The order of the low levels of NeF¹⁷⁺ at R = 0.2 bohr

Two electrons move in the continuum around fixed nuclei: Ne and F are a distance R apart, where R = 0.2. In atomic units Ĥ = h₁ + h₂ + 1/r₁₂, with h = −∇²/2 − 10/r_Ne − 9/r_F. Energies omit the nuclear repulsion, 90/0.2 = 450. The point group is C∞v, of whose rotations about the z axis only multiples of 45° are used to sort the states. Levels are numbered 1¹Σ⁺, 2¹Σ⁺, … in each sector. How much of their order can be proved?

Bounds are rounded outwards (lower ones down, upper ones up). Gaps come from the printed numbers.

The states of h below −14.9 are counted by the eigenvalues above 1 of its Birman–Schwinger kernel. Expanding that in 1300 Sturmians, with a bound on the rest, shows that eigenvalue number 15 is at most 0.915, so there are only 14: 6×σ + 3×π + δ. Gaussian orbitals |i⟩ approximate those, and 3×σ + 2×π more allow for correlation. Bounds on their residuals prove h ≥ Σ eᵢ|i⟩⟨i| − 14.9(1 − P), where P projects on all 21. These are the main ones used below, with their radius about the centre of charge, their mean inverse distance from each kind of centre (which shows where they sit) and their e:

orbital | √⟨r²⟩ | ⟨1/r_Ne⟩ | ⟨1/r_F⟩ | e
1σ | 0.158 | 8.98 | 7.71 | −102.162
2σ | 0.231 | 6.67 | 7.22 | −59.458
1π | 0.336 | 3.74 | 3.67 | −39.124
3σ | 0.463 | 3.10 | 2.92 | −33.077
4σ | 0.62 | 2.43 | 2.52 | −22.981
5σ | 0.55 | 2.35 | 2.36 | −21.140
2π | 0.58 | 2.18 | 2.18 | −20.428
1δ | 0.62 | 1.96 | 1.95 | −19.274
3π | 0.78 | 1.80 | 1.78 | −18.260

Without repulsion a configuration has its bare energy, the sum of its e. A state with an electron outside P is only known to lie above −102.162 − 14.9 = −117.062, a ceiling on every bound from these orbitals. Bazley's projection restores part of the repulsion: by Cauchy–Schwarz, 1/r₁₂ is at least the operator that is (Q r₁₂ Q)⁻¹ on a set Q of configurations and 0 elsewhere, so that replacement lowers every level. Here Q holds all 441 products, and the true Ĥ in the same space gives upper bounds (10 s). Each gap is relative to the level's distance below the one-electron ion at −102.159.

level | leading configuration (uncertified) | its bare energy | lower | upper | gap
1¹Σ⁺ | (1σ)² over 99% | −102.162 − 102.162 = −204.324 | −198.434 | −197.919 | 0.54%
1³Σ⁺ | 1σ 2σ over 99% | −102.162 − 59.458 = −161.620 | −157.857 | −157.764 | 0.17%
2¹Σ⁺ | 1σ 2σ over 99% | −102.162 − 59.458 = −161.620 | −155.857 | −155.226 | 1.2%
1³Π | 1σ 1π over 99% | −102.162 − 39.124 = −141.286 | −138.132 | −138.037 | 0.26%
1¹Π | 1σ 1π over 99% | −102.162 − 39.124 = −141.286 | −137.634 | −137.344 | 0.82%
2³Σ⁺ | 1σ 3σ over 99% | −102.162 − 33.077 = −135.239 | −132.774 | −132.734 | 0.13%
3¹Σ⁺ | 1σ 3σ over 99% | −102.162 − 33.077 = −135.239 | −132.421 | −132.248 | 0.57%
3³Σ⁺ | 1σ 4σ over 99% | −102.162 − 22.981 = −125.143 | −123.218 | −123.130 | 0.42%
4¹Σ⁺ | 1σ 4σ over 99% | −102.162 − 22.981 = −125.143 | −123.021 | −122.822 | 0.96%
4³Σ⁺ | 1σ 5σ over 99% | −102.162 − 21.140 = −123.302 | −121.222 | −121.065 | 0.83%
5¹Σ⁺ | 1σ 5σ over 99% | −102.162 − 21.140 = −123.302 | −121.190 | −121.009 | 0.96%
2³Π | 1σ 2π over 99% | −102.162 − 20.428 = −122.590 | −120.602 | −120.478 | 0.68%
2¹Π | 1σ 2π over 99% | −102.162 − 20.428 = −122.590 | −120.572 | −120.430 | 0.78%
1³Δ | 1σ 1δ over 99% | −102.162 − 19.274 = −121.436 | −119.754 | −119.476 | 1.6%
1¹Δ | 1σ 1δ over 99% | −102.162 − 19.274 = −121.436 | −119.749 | −119.449 | 1.7%
3³Π | 1σ 3π over 99% | −102.162 − 18.260 = −120.422 | −118.803 | −118.730 | 0.44%
3¹Π | 1σ 3π over 99% | −102.162 − 18.260 = −120.422 | −118.683 | −118.545 | 0.84%

The same calculation puts every other level at −117.062 or above, so exactly 5·1 + 4·2 + 4·3 + 4·6 = 49 states lie lower, counting each level's spin and spatial degeneracy. The proved order is 1¹Σ⁺ < 1³Σ⁺ < 2¹Σ⁺ < 1³Π < 1¹Π < 2³Σ⁺ < 3¹Σ⁺ < 3³Σ⁺ < 4¹Σ⁺ < {4³Σ⁺, 5¹Σ⁺} < {2³Π, 2¹Π} < {1³Δ, 1¹Δ} < 3³Π < 3¹Π, with overlapping enclosures in braces.

Separate Temple–Lehmann bounds with correlated Gaussians narrow 1¹Σ⁺ to [−197.9308680, −197.9307797], 1³Σ⁺ to [−157.768609, −157.768259], 2¹Σ⁺ to [−155.2529, −155.2515] and 1³Π to [−138.04620, −138.04374].

Where one configuration makes up at least half of both a triplet and a singlet of the same symmetry, the best of these enclosures test Hund's rule. The means are those of the pure configuration in each spin:

configuration | levels | ⟨r₁₂⟩ | ⟨1/r₁₂⟩ | singlet − triplet | lower level
1σ 2σ | 1³Σ⁺, 2¹Σ⁺ | 0.299, 0.212 | 3.88, 6.53 | [2.515359, 2.517109] | triplet
1σ 1π | 1³Π, 1¹Π | 0.360, 0.324 | 3.28, 4.04 | [0.40974, 0.70220] | triplet
1σ 3σ | 2³Σ⁺, 3¹Σ⁺ | 0.459, 0.451 | 2.53, 3.05 | [0.313, 0.526] | triplet
1σ 4σ | 3³Σ⁺, 4¹Σ⁺ | 0.602, 0.599 | 2.01, 2.31 | [0.109, 0.396] | triplet
1σ 5σ | 4³Σ⁺, 5¹Σ⁺ | 0.534, 0.532 | 2.25, 2.35 | [−0.125, 0.213] | undecided
1σ 2π | 2³Π, 2¹Π | 0.560, 0.558 | 2.12, 2.19 | [−0.094, 0.172] | undecided
1σ 1δ | 1³Δ, 1¹Δ | 0.599, 0.598 | 1.96, 1.99 | [−0.273, 0.305] | undecided
1σ 3π | 3³Π, 3¹Π | 0.744, 0.739 | 1.69, 1.87 | [0.047, 0.258] | triplet